Order of two Bloch levels at k = (0, 1, 0) in a base-centred orthorhombic lattice with space group Aea2

A particle in the infinite continuum has H = −∇² + V, with

V = 4 C₁ − 3 C₂ + 4 C₃
C₁ = cos x cos y cos z
C₂ = cos x cos y sin z
C₃ = sin 2x sin y sin z

The coordinates are the phases bᵢ·r of the conventional cell's reciprocal basis, so ∇² = ∂x² + 0.75∂y² + 1.25∂z², with energies in units of ħ²b₁²/2m. Reciprocal vectors G = (h, j, l) have integer entries with j + l even, and |G|² = h² + 0.75j² + 1.25l².

At Bloch vector k = (0, 1, 0), sector A is even under (x, y, z) → (x + π, −y + π, z), and odd under (−x + π, y + π, z). Sector B is odd under (−x + π, y + π, z) and (x + π, −y + π, z). Bound their lowest levels, E_A and E_B, and Δ = E_B − E_A.

Bounds are rounded outwards (lower ones down, upper ones up). Percentages and bounds on Δ come from the printed numbers.

Term by term V ≥ −(4×1 + 3×1 + 4×1) = −11, and subdividing the cell proves V ≥ v = −5.01.

Sector A has symmetrized waves of kinetic energy 0.75, 1.75, 4.75, …, of which 14 are needed.

function | kinetic energy t | mean square
f₁ = sin y | 0.75 | 1/2
f₂ = sin x cos y | 1.75 | 1/4
f₃ = sin 2x sin z | 5.25 | 1/4
f₄ = cos x sin 2y sin z | 5.25 | 1/8
f₅ = cos x sin 2y cos z | 5.25 | 1/8
f₆ = sin y cos 2z | 5.75 | 1/4
f₇ = sin x cos y sin 2z | 6.75 | 1/8
f₈ = sin x cos y cos 2z | 6.75 | 1/8
f₉ = sin 2x cos 2y sin z | 8.25 | 1/8
f₁₀ = sin 3x cos y | 9.75 | 1/4
f₁₁ = sin 3x cos y sin 2z | 14.75 | 1/8
f₁₂ = sin 3x cos y cos 2z | 14.75 | 1/8
f₁₃ = cos 4x sin y | 16.75 | 1/4
f₁₄ = cos 4x sin y cos 2z | 21.75 | 1/8

C₁f₁ = (1/2) f₅
C₂f₁ = (1/2) f₄
C₃f₁ = (1/2) f₃ − (1/2) f₉
Vf₁ = 2 f₃ − 1.5 f₄ + 2 f₅ − 2 f₉
C₁f₃ = (1/4) f₇ + (1/4) f₁₁
C₂f₃ = (1/4) f₂ − (1/4) f₈ + (1/4) f₁₀ − (1/4) f₁₂
C₃f₃ = (1/4) f₁ − (1/4) f₆ − (1/4) f₁₃ + (1/4) f₁₄
Vf₃ = f₁ − 0.75 f₂ − f₆ + f₇ + 0.75 f₈ − 0.75 f₁₀ + f₁₁ + 0.75 f₁₂ − f₁₃ + f₁₄

So f₁ has energy θ = 0.75, and squared couplings (after normalization) w₃ = 2²/2 = 2, w₄ = 1.5²/4 = 0.5625, w₅ = 2²/4 = 1 and w₉ = 2²/4 = 1. Orthogonal to f₁ and f₃, H ≥ t + v ≥ 1.75 − 5.01 = −3.26. So E = −3.34 is a lower bound if the Schur complement of H − E on f₁ and f₃ is nonnegative. Each other function lowers that by at most the product of its couplings over t + v − E, which leaves 1/2 × [[a, b], [b, c]], with
a = 4.09 − 1.5625/3.58 − 1/6.58 ≥ 3.501
c = 4.295 − 0.28125/0.08 − 0.5/4.08 − 0.390625/5.08 − 0.28125/8.08 − 0.390625/13.08 − 0.5/15.08 − 0.25/20.08 ≥ 0.469
b = 1
As a > 0 and ac ≥ b², E_A ≥ −3.34. From above, f₁ + u f₃ has energy (0.75 + 2 u + 2.625 u²)/(1 + 0.5 u²), and u = −0.41 gives E_A ≤ 0.35.

Sector B starts at t = 0.75, 1.75, 2.25, …, of which 13 are needed.

function | t | mean square
g₁ = cos y | 0.75 | 1/2
g₂ = cos x cos z | 2.25 | 1/4
g₃ = cos x sin z | 2.25 | 1/4
g₄ = cos 2x cos y | 4.75 | 1/4
g₅ = cos x cos 2y cos z | 5.25 | 1/8
g₆ = cos x cos 2y sin z | 5.25 | 1/8
g₇ = cos y cos 2z | 5.75 | 1/4
g₈ = cos y sin 2z | 5.75 | 1/4
g₉ = sin x sin y sin 2z | 6.75 | 1/8
g₁₀ = sin 2x sin 2y sin z | 8.25 | 1/8
g₁₁ = cos 2x cos y cos 2z | 9.75 | 1/8
g₁₂ = cos 2x cos y sin 2z | 9.75 | 1/8
g₁₃ = sin 3x sin y sin 2z | 14.75 | 1/8

C₁g₁ = (1/2) g₂ + (1/2) g₅
C₂g₁ = (1/2) g₃ + (1/2) g₆
C₃g₁ = (1/2) g₁₀
Vg₁ = 2 g₂ − 1.5 g₃ + 2 g₅ − 1.5 g₆ + 2 g₁₀
C₁g₂ = (1/4) g₁ + (1/4) g₄ + (1/4) g₇ + (1/4) g₁₁
C₂g₂ = (1/4) g₈ + (1/4) g₁₂
C₃g₂ = (1/4) g₉ + (1/4) g₁₃
Vg₂ = g₁ + g₄ + g₇ − 0.75 g₈ + g₉ + g₁₁ − 0.75 g₁₂ + g₁₃

Here θ = 0.75, and w₂ = 2²/2 = 2, w₃ = 1.5²/2 = 1.125, w₅ = 2²/4 = 1, w₆ = 1.5²/4 = 0.5625 and w₁₀ = 2²/4 = 1. Keeping g₁ and g₂, with E = −3.27 below 1.75 − 5.01:
a = 4.02 − 1.125/0.51 − 1.5625/3.51 − 1/6.51 ≥ 1.215
c = 2.76 − 0.5/3.01 − 0.78125/4.01 − 0.25/5.01 − 0.390625/8.01 − 0.25/13.01 ≥ 2.281
b = 1
As a > 0 and ac ≥ b², E_B ≥ −3.27. From above, g₁ + u g₂ has energy (0.75 + 2 u + 1.125 u²)/(1 + 0.5 u²), and u = −0.85 gives E_B ≤ −0.10.

So far −3.62 ≤ Δ ≤ 3.24, which leaves the order open. Now let P project on a sector's n functions of least kinetic energy, listed above or not. Ritz's upper bound ignores the rest. Schur's lower bound keeps the couplings to them, but lowers V to −5.01 among them. Aronszajn's lowers W = V + 5.01 ≥ 0 to WP(PWP)⁻¹PW, and also bounds the second level, which Temple's inequality needs.

sector | n | Ritz (upper) | Schur | Aronszajn | Temple | (upper − best lower)/splitting | time
A | 1 | 0.75 | −3.27 | −3.27 | no bound | 464% | 4 ms
A | 3 | 0.75 | −1.66 | −1.14 | no bound | 218% | 4 ms
A | 7 | 0.00 | −0.56 | −0.38 | −2.68 | 44% | 5 ms
A | 18 | −0.149 | −0.211 | −0.204 | −0.623 | 6.4% | 5 ms
A | 41 | −0.1841 | −0.1917 | −0.1914 | −0.2828 | 0.84% | 10 ms
A | 91 | −0.189969 | −0.190062 | −0.190059 | −0.192352 | 0.010% | 25 ms
A | 203 | −0.19004981 | −0.19005016 | −0.19005017 | −0.19006451 | 4.0×10⁻⁵% | 91 ms
B | 1 | 0.75 | −3.59 | −3.27 | no bound | 464% | 5 ms
B | 4 | −0.47 | −1.80 | −1.47 | −36.87 | 115% | 5 ms
B | 9 | −0.87 | −1.21 | −1.16 | −2.16 | 33% | 4 ms
B | 20 | −1.023 | −1.071 | −1.066 | −1.309 | 5.0% | 4 ms
B | 44 | −1.0525 | −1.0569 | −1.0566 | −1.0973 | 0.47% | 9 ms
B | 99 | −1.055956 | −1.056007 | −1.056006 | −1.056930 | 0.0058% | 26 ms
B | 218 | −1.05600034 | −1.05600057 | −1.05600058 | −1.05600716 | 2.7×10⁻⁵% | 90 ms

Hence −0.86595076 ≤ Δ ≤ −0.86595018, and B is lower. Among all the levels at this k (uncertified), E_A is band 3 and E_B is band 1.

First-order perturbation theory gives Δ = 0, missing the splitting. Second order gives 0.75 − 3.5625/4.5 − 1/7.5 ≈ −0.175 for A, which is provably too high, by about 1.7% of |Δ|. For B it gives 0.75 − 3.125/1.5 − 1.5625/4.5 − 1/7.5 ≈ −1.814, which is provably too low, by about 88% of |Δ|.

Against E_A ≈ −0.190, at n = 7 the Ritz value, −0.006, is 0.184 too high and the Schur bound, −0.551, is 0.361 too low. The omitted part of the state has mean kinetic energy 8.3 and mean potential −0.3 (uncertified), where the bound assumes −5.01. Giving every omitted function the least of their kinetic energies, 5.75, makes the Schur bound −1.186, which multiplies its error by 2.8. Using the floor −11 instead makes the Schur bound −5.457, which multiplies its error by 15.